Ten spins with all-to-all anisotropic exchange: bounds from sums of squares

Ten spins ½ in a fully symmetric state have ferromagnetic couplings along x and antiferromagnetic ones along y, in a field (10, 0, 50). On the 11 states of S = 5, with [S_x, S_y] = iS_z,
H = −3 S_x² + 2 S_y² − 10 S_x − 50 S_z.
Bound the lowest eigenvalue E.

Bounds are rounded outwards (lower ones down, upper ones up). Gaps and percentages come from the printed numbers, unless stated otherwise.

A coherent state along the unit vector n has ⟨S_x²⟩ = 22.5 n_x² + 2.5, so ⟨H⟩ = −67.5 n_x² + 45 n_y² − 50 n_x − 250 n_z − 2.5. At n = (0.37, 0, √0.8631), E ≤ −262.49. At the unrounded minimum the curvatures of ⟨H⟩/S are 30.61 and 71.87, so harmonic fluctuations would lower its −262.499 by (√71.87 − √30.61)²/4, to −264.667 (uncertified). With m the projection on the unrounded best n, the states m = 4 and 3 lie 51.2 and 102 above m = 5, and |⟨5|H|3⟩| ≈ 15.4. Mixing m ≥ 3 gives E ≤ −264.769, m ≥ 1 gives E ≤ −264.899 and m ≥ −3 gives E ≤ −264.906.

Berezin–Lieb. H is an integral over coherent-state projectors, which resolve the identity, of a function found by S_x → 6 n_x and S_x² → 6·6.5 n_x² − 3. So E is at least that function's minimum on the sphere. The function is −117 n_x² + 78 n_y² − 60 n_x − 300 n_z + 3. Adding 175.5 (n² − 1) and completing squares, E ≥ 3 − 175.5 − 30²/58.5 − 150²/175.5 ≥ −316.09.

Real squares. Adding 5.1 times the Casimir S_x² + S_y² + S_z² = 30 gives H + 153 = 2.1 S_x² + 7.1 S_y² + 5.1 S_z² − 10 S_x − 50 S_z. Completing each square, E ≥ −153 − 5²/2.1 − 25²/5.1 ≥ −287.46. Equality would need the sharp values S_x ≈ 2.38, S_y = 0 and S_z ≈ 4.90, against ΔS_x ΔS_y ≥ |⟨S_z⟩|/2 ≈ 2.45.

Complex squares are positive too, and bring in the commutators:
A = 2.04 S_x + 3.28 iS_y − 3.51, A†A = 4.1616 S_x² + 10.7584 S_y² − 14.3208 S_x − 6.6912 S_z + 12.3201,
B = 5.04 S_z − 2.98 iS_y − 23.36, B†B = 8.8804 S_y² + 25.4016 S_z² − 15.0192 S_x − 235.4688 S_z + 545.6896.
With 5.04 times the Casimir,
H + 151.2 = 2.04 S_x² + 7.04 S_y² + 5.04 S_z² − 10 S_x − 50 S_z = A†A/2.04 + B†B/5.04 + r S_y² − 3.51²/2.04 − 23.36²/5.04,
where r = 7.04 − 3.28²/2.04 − 2.98²/5.04 ≈ 0.0043 > 0. So E ≥ −151.2 − 3.51²/2.04 − 23.36²/5.04 ≥ −265.52.

Diagonalization gives E ≤ −264.90680, which is about 2.41 below the best coherent state's −262.499. Gaps are shares of that 2.41. The ground state's unrounded moments give ⟨A†A/2.04⟩ ≈ 0.18, ⟨B†B/5.04⟩ ≈ 0.41 and ⟨r S_y²⟩ ≈ 0.0070. The harmonic estimate is too high by 10%. The best sums of squares of polynomials of degree d in the spin give these bounds, beside the (uncertified) moments of their dual solutions. Each row has its own certificate, which isn't printed, so d = 1 can beat the rounded squares above.
d | operators | E ≥ | gap | ⟨S_x²⟩ | ⟨S_y²⟩ | ⟨S_z²⟩ | ⟨S_x⟩ | ⟨S_z⟩ | time
1 | 4 | −265.50428 | 25% | 6.64 | 1.44 | 21.92 | 1.71 | 4.63 | 20 ms
2 | 9 | −264.90681 | 0.00041% | 6.41 | 1.62 | 21.96 | 1.76 | 4.63 | 50 ms
exact | – | −264.90681 | – | 6.41 | 1.62 | 21.96 | 1.76 | 4.63 | –

For other spins, with the linear terms multiplied by S/5, the energy, that scale and each method's gap are below. The row S = 5 uses the figures above, and the others unrounded ones.
S | E ≤ | scale | Berezin–Lieb | real squares | d = 1 | d = 2
5/2 | −67.09 | 1.09 | 2461% | 1003% | 58% | ≤0.01%
5 | −264.90 | 2.41 | 2124% | 936% | 25% | 0.00041%
10 | −1052.16 | 5.00 | 2012% | 921% | 11% | ≤0.01%
20 | −4193.41 | 10.1 | 1969% | 917% | 5.4% | ≤0.01%